A wire network of nine cells at flux 1/12 per square

· 1 2 3 ·
4 4 5 6 ·
7 8 6 6 9

Equal digits mark the unit squares of one cell, and thin wires follow the cells' outlines. With f = 1/12 flux quanta per square, bound the lowest eigenvalue λ of (−i d/ds − a)², where a is the vector potential along a wire and junctions are Kirchhoff. In a superconductor, λ sets the Little–Parks shift of Tc.

Bounds are rounded outwards (lower ones down, upper ones up). Percentages come from the printed bounds.

From the picture's lower left corner, the junctions are at A(2, 3), B(3, 3), C(1, 2), D(2, 2), E(3, 2), F(4, 2), G(0, 1), H(1, 1), I(2, 1), J(4, 1), K(1, 0), L(2, 0), M(4, 0). A ring of length P whose flux is δ from an integer costs at least (2πδ/P)². Share out each wire's kinetic energy among rings:

cells enclosed | wires | P | flux | level | share | share×level ≥
1 | AC AD CD | 4 | 1/12 | π²/576 | 1/2 | 0.0085
7 | GH GK HK | 4 | 1/12 | π²/576 | 1/2 | 0.0085
9 | JM JM′ | 4 | 1/12 | π²/576 | 1/2 | 0.0085
2, 5, 6, 9 | AB AD BE DI EF FJ IL JM′ LM | 12 | 1/2 | π²/144 | 1/2 | 0.0342
3, 5, 6, 8 | BE BF DE DI FJ HI HK JM KL LM | 12 | 1/2 | π²/144 | 1/2 | 0.0342
4, 5, 7, 8 | CD CG DE EI GK IL KL | 10 | 5/12 | π²/144 | 1/2 | 0.0342
1, 2, 3, 4, 5 | AB AC BF CG EF EI GH HI | 12 | 1/2 | π²/144 | 1/2 | 0.0342

No wire's shares may exceed 1 in all, and each wire collects share×level from every ring through it. The phase θ is for later.

wire | cells beside it | ℓ | θ = 2πf∫x dy | share used | cost per probability
AB | 2 | 1 | 0 | 1 | 0.0342 + 0.0342 = 0.0684
AC | 1 | 2 | −π/6 | 1 | 0.0085 + 0.0342 = 0.0427
AD | 1, 2 | 1 | −π/3 | 1 | 0.0085 + 0.0342 = 0.0427
BE | 2, 3 | 1 | −π/2 | 1 | 0.0342 + 0.0342 = 0.0684
BF | 3 | 2 | −2π/3 | 1 | 0.0342 + 0.0342 = 0.0684
CD | 1, 4 | 1 | 0 | 1 | 0.0085 + 0.0342 = 0.0427
CG | 4 | 2 | 0 | 1 | 0.0342 + 0.0342 = 0.0684
DE | 2, 5 | 1 | 0 | 1 | 0.0342 + 0.0342 = 0.0684
DI | 4, 5 | 1 | −π/3 | 1 | 0.0342 + 0.0342 = 0.0684
EF | 3, 6 | 1 | 0 | 1 | 0.0342 + 0.0342 = 0.0684
EI | 5, 6 | 2 | −π/2 | 1 | 0.0342 + 0.0342 = 0.0684
FJ | 6 | 1 | −2π/3 | 1 | 0.0342 + 0.0342 = 0.0684
GH | 4, 7 | 1 | 0 | 1 | 0.0085 + 0.0342 = 0.0427
GK | 7 | 2 | 0 | 1 | 0.0085 + 0.0342 = 0.0427
HI | 4, 8 | 1 | 0 | 1 | 0.0342 + 0.0342 = 0.0684
HK | 7, 8 | 1 | −π/6 | 1 | 0.0085 + 0.0342 = 0.0427
IL | 6, 8 | 1 | −π/3 | 1 | 0.0342 + 0.0342 = 0.0684
JM | 6, 9 | 1 | −2π/3 | 1 | 0.0085 + 0.0342 = 0.0427
JM′ | 9 | 3 | −5π/6 | 1 | 0.0085 + 0.0342 = 0.0427
KL | 8 | 1 | 0 | 1 | 0.0342 + 0.0342 = 0.0684
LM | 6 | 2 | 0 | 1 | 0.0342 + 0.0342 = 0.0684

The cheapest wire bounds the whole, so λ ≥ 0.0427, set by AC, AD, CD, GH, GK, HK, JM and JM′. From above, London's trial state has constant modulus. If its phase winds (0, 0, 0, 0, 0, 0, 0, 0, 0) times around the cells, its loop currents 2πj obey Kirchhoff's equations, with lengths as resistances and winding − flux as the source:

4j₁ − j₂ − j₄ = −1/12
−j₁ + 4j₂ − j₃ − j₅ = −1/12
−j₂ + 4j₃ − j₆ = −1/12
−j₁ + 6j₄ − j₅ − j₇ − j₈ = −1/6
−j₂ − j₄ + 4j₅ − 2j₆ = −1/12
−j₃ − 2j₅ + 8j₆ − j₈ − j₉ = −1/4
−j₄ + 4j₇ − j₈ = −1/12
−j₄ − j₆ − j₇ + 4j₈ = −1/12
−j₆ + 4j₉ = −1/12

Thus j ≈ (−0.058285, −0.074256, −0.058639, −0.075550, −0.096768, −0.076967, −0.058092, −0.073486, −0.040075), and Σj×(right side) ≈ 0.070134. Times 4π², over the total length 29, this gives λ ≤ 0.09548. The windings (0, 0, 0, 0, 0, 1, 0, 0, 0) give the next-lowest value, 0.1178.

Solving on each wire gives an exact count. The levels below k² number Σ⌊kℓ/π⌋ plus the negative pivots of the Hermitian matrix with diagonal Σ cot kℓ and off-diagonals −Σexp(iθ)/sin kℓ.

Here every kℓ is below π, so only the pivots count.

k | pivots, A to M | count
0.2983 | 7.98, 6.53, 5.71, 8.10, 7.17, 4.72, 5.27, 7.56, 5.23, 4.27, 3.75, 0.430, 0.0095 | 0
0.2984 | 7.97, 6.52, 5.71, 8.10, 7.17, 4.71, 5.26, 7.56, 5.23, 4.26, 3.75, 0.423, −0.0016 | 1

The count gives 0.088982 ≤ λ ≤ 0.089043. The rings reach 48% of that upper bound, and London's exceeds it by 7.2%.

The three methods at this and other fields:

flux f | rings' bound, best shares | λ | London's bound | windings
1/12 | 0.0459 | 0.088982 to 0.089043 | 0.0955 | (0, 0, 0, 0, 0, 0, 0, 0, 0)
1/6 | 0.0627 | 0.134 to 0.135 | 0.172 | (0, 0, 0, 1, 0, 1, 0, 0, 0)
1/4 | 0.0804 | 0.187 to 0.188 | 0.234 | (0, 0, 0, 1, 0, 1, 0, 0, 0)
1/3 | 0.0565 | 0.280 to 0.281 | 0.353 | (0, 1, 0, 1, 0, 1, 0, 0, 0)
5/12 | 0.0685 | 0.352 to 0.353 | 0.437 | (0, 1, 0, 1, 0, 2, 1, 0, 0)
1/2 | 0.131 | 0.353 to 0.354 | 0.500 | (0, 1, 0, 1, 0, 2, 0, 1, 0)